Interstitial ordering on the pyrochlore lattice, with V₁, V₂ and V₃′

The infinite pyrochlore lattice has sites (0,0,0), (1,1,0), (1,0,1), (0,1,1), repeated with periods (2,2,0), (2,0,2) and (0,2,2), with metric R² = x² + y² + z². Each site has an occupation n = 0 or 1, and H = Σ V nᵢnⱼ, counting each pair once, with couplings labelled by symmetry class. The particles model guest atoms in the octahedral sites of a spinel framework, ignoring any lower symmetry of the host.

class | R² | example | pairs per site
1 | 2 | (0,0,0) to (1,1,0) | 3
2 | 6 | (0,0,0) to (2,−1,1) | 6
3′ | 8 | (0,0,0) to (2,2,0), a site at its midpoint | 3

Bound the least energy per site E₀ at each filling θ from 0 to 1/2, for (V₁, V₂, V₃′) = (12, 1, 1), (10, 4, −3), (−3, 1, 1) and (12, −5, 4).

With spatial averages θ = ⟨n⟩ and P = ⟨nᵢnⱼ⟩, the energy per site is E = 3V₁P₁ + 6V₂P₂ + 3V₃′P₃′. An inequality that holds in every state of a small cluster can be averaged over all the cluster's symmetry images. That makes it a linear constraint on these moments in any configuration, periodic or not. Below, a, b, c, … are the values on a cluster's sites, in order, and brackets give the classes of their pairs. Coexisting domains of two structures attain the chord between their points (θ, E). Kanamori's method proves a chord to be E₀ by writing E minus the chord as a sum of nonnegative terms.

For (12, 1, 1), E = 36P₁ + 6P₂ + 3P₃′. A search of periodic cells suggests these structures, with moments (θ, P₁, P₂, P₃′):
I: the empty lattice; (0, 0, 0, 0); E = 0
II: particles only where x + y − z ≡ 2 mod 8 (8-site cell); (1/8, 0, 0, 0); E = 0
III: particles only at (0,0,0), (3,3,0), (0,5,1), (0,3,3), (0,1,5), with periods (2,0,2), (2,6,−4), (−2,6,4) (36-site cell); (5/36, 0, 0, 1/108); E = 1/36
IV: particles only at (2,0,−2), (1,3,−2), (1,−3,0), (0,0,0), (−2,2,0), (3,3,0), (1,5,0), (−2,−1,1), (2,−1,1), (4,1,1), (−4,2,2), (4,−1,3), (−1,0,3), (1,2,3), (−1,2,5), (1,4,5), (0,0,12), with periods (8,2,2), (2,8,2), (2,2,8) (108-site cell); (17/108, 0, 1/54, 0); E = 1/9
V: particles only where 3x + z ≡ 1 mod 6 (12-site cell); (1/6, 0, 0, 1/18); E = 1/6
VI: particles only where x − y − z ≡ 2 mod 4 (4-site cell); (1/4, 0, 0, 1/4); E = 3/4
VII: particles only where 3x + z ≡ 0, 2 mod 6 (12-site cell); (1/3, 1/18, 1/18, 2/9); E = 3
VIII: particles only where 5x + z ≡ 0, 2, 4, 7 mod 10 (20-site cell); (2/5, 1/10, 1/10, 4/15); E = 5
IX: particles only where x ≡ 0 mod 2 (4-site cell); (1/2, 1/6, 1/6, 1/2); E = 17/2

Chord I–II is exact, as E = 36P₁ + 6P₂ + 3P₃′ ≥ 0.
On the 7-site cluster a (2,1,−1), b (1,2,−1), c (0,0,0), d (1,1,0), e (2,2,0), f (1,0,1), g (0,1,1) [ab, ad, ae, bd, be, cd, cf, cg, de, df, dg, fg in class 1; ac, af, bc, bg, ef, eg in 2; ag, bf, ce in 3′], the integer N = a+b+c+d+e+f+g has ⟨N⟩ = 7θ and ⟨N²⟩ = 7θ + 24P₁ + 12P₂ + 6P₃′, so (N−1)(N−2) ≥ 0 gives L₁ = 1 − 7θ + 12P₁ + 6P₂ + 3P₃′ ≥ 0.
Chord II–III is not proved: E − (2θ − 2/7) = (2/7)L₁ + (228/7)P₁ + (30/7)P₂ + (15/7)P₃′ ≥ 0 falls 1/28 short.
Chord III–IV is not proved: E − ((9/2)θ − 9/14) = (9/14)L₁ + (198/7)P₁ + (15/7)P₂ + (15/14)P₃′ ≥ 0 falls 23/504 short, at moments (1/7, 0, 0, 0) for which no structure was found.
Chord IV–V is not proved: E − (6θ − 6/7) = (6/7)L₁ + (180/7)P₁ + (6/7)P₂ + (3/7)P₃′ ≥ 0 falls 1/42 short.
Chord V–VI is exact, as E − (7θ − 1) = L₁ + 24P₁ ≥ 0.
On the regular tetrahedron a (0,0,0), b (1,1,0), c (1,0,1), d (0,1,1) [all pairs in class 1], N = a+b+c+d has ⟨N⟩ = 4θ and ⟨N²⟩ = 4θ + 12P₁, so (N−1)(N−2) ≥ 0 gives L₂ = 1 − 4θ + 6P₁ ≥ 0.
On the sites of L₁, N = a+b+c+2d+e+f+g has ⟨N⟩ = 8θ and ⟨N²⟩ = 10θ + 36P₁ + 12P₂ + 6P₃′, so (N−2)(N−3) ≥ 0 gives L₃ = 1 − 5θ + 6P₁ + 2P₂ + P₃′ ≥ 0.
Chord VI–VII is exact, as E − (27θ − 6) = 3L₂ + 3L₃ ≥ 0.
On the sites of L₁, N = a+b+c+d+e+f+g has ⟨N⟩ = 7θ and ⟨N²⟩ = 7θ + 24P₁ + 12P₂ + 6P₃′, so (N−2)(N−3) ≥ 0 gives L₄ = 3 − 14θ + 12P₁ + 6P₂ + 3P₃′ ≥ 0.
Chord VII–VIII is exact, as E − (30θ − 7) = 4L₂ + L₄ ≥ 0.
On the sites of L₁, N = a+b+c+2d+e+f+g has ⟨N⟩ = 8θ and ⟨N²⟩ = 10θ + 36P₁ + 12P₂ + 6P₃′, so (N−3)(N−4) ≥ 0 gives L₅ = 6 − 23θ + 18P₁ + 6P₂ + 3P₃′ ≥ 0.
Chord VIII–IX is exact, as E − (35θ − 9) = 3L₂ + L₅ ≥ 0.

So at chemical potential μ the ground state has θ = 1/4 for 7 < μ < 27, θ = 1/3 for 27 < μ < 30 and θ = 2/5 for 30 < μ < 35. This leaves out the structures next to an unproved chord. A linear program at fixed θ also bounds E₀, starting from the range that the one-site moment leaves each term alone (Fréchet's inequalities). The table gives its bound at the θ of II, III, IV, V, VI, VII, VIII and IX as larger clusters are admitted, and the worst gap there, relative to the 11/4 by which IX beats a random arrangement with the same θ, which has E = 45/4.

θ | 1/8 | 5/36 | 17/108 | 1/6 | 1/4 | 1/3 | 2/5 | 1/2 | gap
each term alone (Fréchet) | 0 | 0 | 0 | 0 | 0 | 0 | 0 | 0 | 309%
plus L on ≤ 4 sites | 0 | 0 | 0 | 0 | 0 | 2 | 18/5 | 6 | 91%
plus L on ≤ 7 sites | 0 | 0 | 11/108 | 1/6 | 3/4 | 3 | 5 | 17/2 | 1.0%

For (10, 4, −3), E = 30P₁ + 24P₂ − 9P₃′. The candidates are:
I: θ = 0, E = 0
VI: θ = 1/4, E = −9/4
IX: θ = 1/2, E = 9/2

On (0,0,0), (2,2,0) [in class 3′], L₆ = ⟨b(1−a)⟩ = θ − P₃′ ≥ 0.
Chord I–VI is exact, as E + 9θ = 9L₆ + 30P₁ + 24P₂ ≥ 0.
On (0,0,0), (2,2,0), (1,0,1) [ac in 1; bc in 2; ab in 3′], (b+c−a)(b+c−a−1) ≥ 0 gives L₇ = θ − P₁ + P₂ − P₃′ ≥ 0.
On the tetrahedron a (−1,−1,0), b (0,0,0), c (1,0,1), d (0,1,1) [ab, bc, bd, cd in 1; ac, ad in 2], N = a+b+c+d has ⟨N⟩ = 4θ and ⟨N²⟩ = 4θ + 8P₁ + 4P₂, so (N−1)(N−2) ≥ 0 gives L₈ = 1 − 4θ + 4P₁ + 2P₂ ≥ 0.
Chord VI–IX is exact, as E − (27θ − 9) = (3/2)L₂ + 9L₇ + (15/2)L₈ ≥ 0.
So θ = 1/4 for −9 < μ < 27. At θ = 1/2 the linear program's bound, with Fréchet's inequalities always kept, drops from 9/2 to 3 without L₇. No other single L matters there.

For (−3, 1, 1), E = −9P₁ + 6P₂ + 3P₃′. The candidates are:
I: θ = 0, E = 0
X: particles only at (0,0,0), (1,1,0), (1,0,1), (0,1,1), with periods (4,0,0), (0,4,0), (0,0,4) (16-site cell); (1/4, 1/8, 0, 0); E = −9/8
XI: particles only where y ≡ 0, 1 mod 4 (8-site cell); (1/2, 1/3, 1/6, 1/6); E = −3/2

On (−1,−1,0), (0,0,0), (1,0,1) [ab, bc in 1; ac in 2], (a−b+c)(a−b+c−1) ≥ 0 gives L₉ = θ − 2P₁ + P₂ ≥ 0.
Chord I–X is exact, as E + (9/2)θ = (9/2)L₉ + (3/2)P₂ + 3P₃′ ≥ 0.
On (0,0,0), (1,1,0), (2,2,0) [ab, bc in 1; ac in 3′], (a−b+c)(a−b+c−1) ≥ 0 gives L₁₀ = θ − 2P₁ + P₃′ ≥ 0.
On the sites of L₁, N = a+b+c−2d+e+f+g has ⟨N⟩ = 4θ and ⟨N²⟩ = 10θ − 12P₁ + 12P₂ + 6P₃′, so (N−1)(N−2) ≥ 0 gives L₁₁ = 1 − θ − 6P₁ + 6P₂ + 3P₃′ ≥ 0.
Chord X–XI is exact, as E − (−(3/2)θ − 3/4) = (3/2)L₉ + (3/4)L₁₀ + (3/4)L₁₁ ≥ 0.
So θ = 1/4 for −9/2 < μ < −3/2. At θ = 1/2 the linear program's bound drops from −3/2 to −5/3 without L₉, −7/4 without L₁₀ and −39/20 without L₁₁. No other single L matters there.

For (12, −5, 4), E = 36P₁ − 30P₂ + 12P₃′. The candidates are:
I: θ = 0, E = 0
XII: particles only at (0,0,0), (3,2,1), (1,3,2), (2,1,3), with periods (4,0,0), (0,4,0), (0,0,4) (16-site cell); (1/4, 0, 1/8, 0); E = −15/4
XIII: particles only where 2x + y ≡ 0, 1 mod 4 (8-site cell); (1/2, 1/6, 1/3, 1/6); E = −2

On a (1,2,−1), b (0,0,0), c (1,1,0), d (2,2,0), e (3,3,0), f (1,0,1), g (0,1,1), k (3,2,1), l (2,3,1), m (1,−1,2), o (2,0,2), p (3,1,2), r (4,2,2), s (3,0,3), t (2,1,3), add these lines, whose means follow the arrows:
  4(a + m + r) + c + d + f + k + o + p → 18θ
  2(bg + el + st) + cg + dl + fg + kl + ot + pt → 12P₁
  −(ck + cl + co + df + dg + dp + fp + ft + go + ko + kt + lp) − 2(ab + ae + ag + al + bm + er + gm + lr + ms + mt + rs + rt) → −36P₂
  bd + bo + ce + ep + fs + ks → 6P₃′
  bl + bt + eg + et + gs + ls − (bk + bp + cs + ds + ef + eo) → 0, in a further class 5, with R² = 14
Over 2¹⁵ states the least sum is 0, so L₁₂ = 3θ + 2P₁ − 6P₂ + P₃′ ≥ 0.
Chord I–XII is exact, as E + 15θ = 5L₁₂ + 26P₁ + 7P₃′ ≥ 0.
On a (0,0,0), b (1,1,0), c (2,2,0), d (3,3,0), e (1,0,1), f (0,1,1), g (3,2,1), k (2,3,1), l (2,0,2), m (3,1,2), o (0,2,2), p (1,3,2), r (3,0,3), s (2,1,3), t (1,2,3), u (0,3,3), add:
  −4(b + c + e + f + g + k + l + m + o + p + s + t) − 6(a + d + r + u) → −72θ
  4(be + bf + cg + ck + ef + gk + lm + ls + ms + op + ot + pt) + 2(ab + ae + af + bc + cd + dg + dk + el + fo + gm + kp + lr + mr + ou + pu + rs + st + tu) → 84P₁
  −(bg + bk + bl + bo + ce + cf + cm + cp + em + eo + es + fl + fp + ft + gl + gp + gs + km + ko + kt + lt + mt + os + ps) → −24P₂
  4(ac + al + ao + bd + dm + dp + er + fu + gr + ku + rt + su) → 48P₃′
Over 2¹⁶ states the least sum is −24, so L₁₃ = 2 − 6θ + 7P₁ − 2P₂ + 4P₃′ ≥ 0.
On a cluster of 13 sites, optimized weights (not listed), checked on all 2¹³ states, give L₁₄ = 19 + 32θ + 102P₁ − 195P₂ + 111P₃′ ≥ 0.
Chord XII–XIII is not proved: E − (7θ − 965/164) = (2361/820)L₂ + (717/205)L₁₂ + (483/410)L₁₃ + (7/205)L₁₄ ≥ 0 falls 63/164 short, at moments (65/164, 4/41, 39/164, 7/164) for which no structure was found.
At θ = 1/2 the linear program's bound drops from −17/8 to −51/22 without L₅, −151/37 without L₁₂ and −169/79 without L₁₃. No other single L matters there.

The searches whose results were kept took 3 s.